Where Temple's bound loses for ¹A₁, ³A₁ and ³B₂ in He₃⁴⁺ (isosceles triangle with apex angle 30°, R = 1.25 bohr)

Two electrons move in the continuum around fixed nuclei: He(1) and He(3) are each a distance R from He(2), at an angle of 30°, where R = 1.25. In atomic units Ĥ = h₁ + h₂ + 1/r₁₂, with h = −∇²/2 − 2/r_He(1) − 2/r_He(2) − 2/r_He(3). Energies omit the nuclear repulsion, 4/0.647 + 2·4/1.25 ≈ 12.582. The point group is C2v, with He(1) at (0, 0.32, −0.40), He(2) at (0, 0, 0.80) and He(3) at (0, −0.32, −0.40). In each of the sectors ¹A₁ (totally symmetric), ³A₁ and ³B₂ (transforming like y), the levels are E₀ ≤ E₁ ≤ …, with each multiplet counted once. How is a trial function's residual spread over kinetic energy, and what does weighting it gain?

Bounds are rounded outwards (lower ones and ρ down, upper ones up), and gaps and percentages come from the printed numbers. Gaps, w and w·m are rounded up, and shares of ‖r‖² down.

Certified lower bounds on the levels of h include −7.033 (1a₁), −4.752 (2a₁), −3.859 (1b₂), −2.672 (3a₁), −2.259 (4a₁), −2.145 (2b₂) and −1.755 (3b₂). Their sums bound the levels of Ĥ, as the repulsion is positive. Bazley's projection, 1/r₁₂ ≥ (Q r₁₂ Q)⁻¹ with Q spanned by the pairs of 38 orbitals, restores part of it:

sector | some low configurations without repulsion | Bazley's E₀ ≥ | Bazley's E₁ ≥
¹A₁ | (1a₁)² −14.066, 1a₁ 2a₁ −11.785, 1a₁ 3a₁ −9.705 | −12.702 | −10.743
³A₁ | 1a₁ 2a₁ −11.785, 1a₁ 3a₁ −9.705, 1a₁ 4a₁ −9.292 | −10.998 | −9.067
³B₂ | 1a₁ 1b₂ −10.892, 1a₁ 2b₂ −9.178, 1a₁ 3b₂ −8.788 | −10.021 | −8.597

For a normalized ψ of K symmetrized correlated Gaussians, λ = ⟨Ĥ⟩ is an upper bound and r = (Ĥ − λ)ψ is the residual. If λ < ρ ≤ E₁, then (Ĥ − E₀)(Ĥ − ρ) ≥ 0, which gives Temple's E₀ ≥ λ − ‖r‖²/(ρ − λ). Even with half its kinetic energy, h is certified to stay above −9.7. So with T the electrons' kinetic energy and any s > 0, Ĥ + c ≥ (T + s)/2 for c = 19.4 + s/2. Dividing the product by Ĥ + c discounts the residual's short wavelengths, and gives the weighted bound E₀ ≥ λ − μ(ρ + c)/(ρ − λ) for a certified μ ≥ 2⟨r|(T + s)⁻¹|r⟩. Both norms are rounded up far enough to cover the rounding of λ.

Both norms come from m(t) = ⟨r|exp(−tT)|r⟩, in which kinetic energies above about 1/t are damped: ‖r‖² = m(0), and μ must be at least 2∫exp(−st)m(t)dt over t > 0. That integrand is convex, so trapezoids overestimate it, and any μ ≥ Σ w·m will do. The weight w is exp(−st) times the lengths of the intervals beside t, with 2/s for the unbounded one. Each sector's first table has m for several bases, and that sum for the largest, all rounded up. Its second compares some smaller bases' gaps with their error, estimated by the height δ of their λ above the best one.

¹A₁ has ρ = −10.743, s = 5 and c = 21.9:

t | m, K = 16 | m, K = 64 | m, K = 256 | w | w·m
0 | 3.93 | 0.865 | 0.129 | 1.00×10⁻⁶ | 1.29×10⁻⁷
1×10⁻⁶ | not computed | not computed | 0.00903 | 5.00×10⁻⁶ | 4.52×10⁻⁸
5×10⁻⁶ | not computed | not computed | 0.00333 | 1.90×10⁻⁵ | 6.33×10⁻⁸
2×10⁻⁵ | not computed | 0.128 | 0.00128 | 9.50×10⁻⁵ | 1.22×10⁻⁷
0.0001 | 1.61 | 0.0371 | 0.000440 | 0.000480 | 2.12×10⁻⁷
0.0005 | 0.632 | 0.0132 | 0.000163 | 0.00190 | 3.10×10⁻⁷
0.002 | 0.251 | 0.00517 | 6.50×10⁻⁵ | 0.00941 | 6.12×10⁻⁷
0.01 | 0.0787 | 0.00146 | 1.75×10⁻⁵ | 0.0457 | 8.00×10⁻⁷
0.05 | 0.0154 | 0.000231 | 2.32×10⁻⁶ | 0.148 | 3.44×10⁻⁷
0.2 | 0.00223 | 2.41×10⁻⁵ | 1.96×10⁻⁷ | 0.203 | 3.98×10⁻⁸

The sum is at most 2.68×10⁻⁶. With μ = 2.69×10⁻⁶ and λ = −12.6160497 the gap is 2.69×10⁻⁶·11.157/1.8730497 ≤ 0.0000161, against Temple's 0.129/1.8730497 ≤ 0.0689. So E₀ ∈ [−12.6160658, −12.6160497].

K | λ | δ | ‖r‖² | μ | Temple gap/δ | weighted gap/δ
1 | −12.119 | 0.497 | 19.1 | 0.770 | 28 | 13
2 | −12.407 | 0.209 | 14.7 | 0.297 | 42 | 9.5
4 | −12.543 | 0.0730 | 10.3 | 0.138 | 78 | 12
8 | −12.591 | 0.0250 | 7.36 | 0.0513 | 159 | 12
16 | −12.6109 | 0.00515 | 3.93 | 0.0111 | 409 | 13

³A₁ has ρ = −9.067, s = 5 and c = 21.9:

t | m, K = 16 | m, K = 64 | m, K = 256 | w | w·m
0 | 3.97 | 0.688 | 0.122 | 1.00×10⁻⁶ | 1.22×10⁻⁷
1×10⁻⁶ | not computed | not computed | 0.00968 | 5.00×10⁻⁶ | 4.84×10⁻⁸
5×10⁻⁶ | not computed | not computed | 0.00322 | 1.90×10⁻⁵ | 6.12×10⁻⁸
2×10⁻⁵ | not computed | 0.0924 | 0.00126 | 9.50×10⁻⁵ | 1.20×10⁻⁷
0.0001 | 1.67 | 0.0395 | 0.000457 | 0.000480 | 2.20×10⁻⁷
0.0005 | 0.616 | 0.0133 | 0.000173 | 0.00190 | 3.29×10⁻⁷
0.002 | 0.265 | 0.00493 | 7.30×10⁻⁵ | 0.00941 | 6.87×10⁻⁷
0.01 | 0.0912 | 0.00148 | 2.10×10⁻⁵ | 0.0457 | 9.60×10⁻⁷
0.05 | 0.0149 | 0.000239 | 3.49×10⁻⁶ | 0.148 | 5.17×10⁻⁷
0.2 | 0.00195 | 2.50×10⁻⁵ | 3.79×10⁻⁷ | 0.203 | 7.70×10⁻⁸

The sum is at most 3.15×10⁻⁶. With μ = 3.15×10⁻⁶ and λ = −10.9816554 the gap is 3.15×10⁻⁶·12.833/1.9146554 ≤ 0.0000212, against Temple's 0.122/1.9146554 ≤ 0.0638. So E₀ ∈ [−10.9816766, −10.9816554].

K | λ | δ | ‖r‖² | μ | Temple gap/δ | weighted gap/δ
1 | −10.369 | 0.613 | 18.6 | 0.901 | 23 | 14
2 | −10.629 | 0.353 | 16.0 | 0.527 | 29 | 12
4 | −10.878 | 0.104 | 11.3 | 0.167 | 60 | 11
8 | −10.953 | 0.0287 | 7.39 | 0.0516 | 137 | 12
16 | −10.9762 | 0.00546 | 3.97 | 0.0117 | 381 | 14

³B₂ has ρ = −8.597, s = 5 and c = 21.9:

t | m, K = 16 | m, K = 64 | m, K = 256 | w | w·m
0 | 3.74 | 0.778 | 0.136 | 5.00×10⁻⁶ | 6.80×10⁻⁷
5×10⁻⁶ | not computed | not computed | 0.00888 | 2.00×10⁻⁵ | 1.78×10⁻⁷
2×10⁻⁵ | not computed | 0.205 | 0.00365 | 9.50×10⁻⁵ | 3.47×10⁻⁷
0.0001 | not computed | 0.0794 | 0.00129 | 0.000480 | 6.20×10⁻⁷
0.0005 | 1.03 | 0.0269 | 0.000525 | 0.00190 | 9.98×10⁻⁷
0.002 | 0.442 | 0.00996 | 0.000238 | 0.00941 | 2.24×10⁻⁶
0.01 | 0.103 | 0.00279 | 7.10×10⁻⁵ | 0.0457 | 3.25×10⁻⁶
0.05 | 0.0210 | 0.000525 | 1.11×10⁻⁵ | 0.148 | 1.65×10⁻⁶
0.2 | 0.00296 | 6.24×10⁻⁵ | 1.20×10⁻⁶ | 0.203 | 2.44×10⁻⁷

The sum is at most 1.03×10⁻⁵. With μ = 1.03×10⁻⁵ and λ = −9.9982822 the gap is 1.03×10⁻⁵·13.303/1.4012822 ≤ 0.0000978, against Temple's 0.136/1.4012822 ≤ 0.0971. So E₀ ∈ [−9.9983800, −9.9982822].

K | λ | δ | ‖r‖² | μ | Temple gap/δ | weighted gap/δ
1 | −9.491 | 0.507 | 13.7 | 0.693 | 30 | 20
2 | −9.757 | 0.241 | 12.3 | 0.350 | 44 | 17
4 | −9.874 | 0.124 | 11.5 | 0.224 | 73 | 19
8 | −9.965 | 0.0333 | 6.51 | 0.0627 | 143 | 18
32 | −9.9969 | 0.00138 | 2.49 | 0.00302 | 1289 | 21

At most 2.72 m(t) of ‖r‖² can lie at kinetic energies T < 1/t, so the rest lies higher. That share is shown for the largest basis, using a lower bound on its ‖r‖². The table also gives the factors by which the error and the two norms fall as K grows, and the enclosure's width relative to the ionization energy (the ion's ground energy, from a separate trial function, less this level's upper bound: −7.028 + 12.616 = 5.588 for ¹A₁, −7.028 + 10.981 = 3.953 for ³A₁, −7.028 + 9.998 = 2.970 for ³B₂).

sector | share of ‖r‖² | K | δ falls by | μ by | ‖r‖² by | width | seconds for the largest basis
¹A₁ | 1 − 2.72·0.00903/0.128 ≥ 80% at T > 1000000 | 4 → 16 | 14 | 12 | 2.6 | 0.00029% | 52
³A₁ | 1 − 2.72·0.00968/0.121 ≥ 78% at T > 1000000 | 4 → 16 | 19 | 14 | 2.8 | 0.00054% | 73
³B₂ | 1 − 2.72·0.00888/0.135 ≥ 82% at T > 200000 | 4 → 32 | 90 | 74 | 4.6 | 0.0033% | 73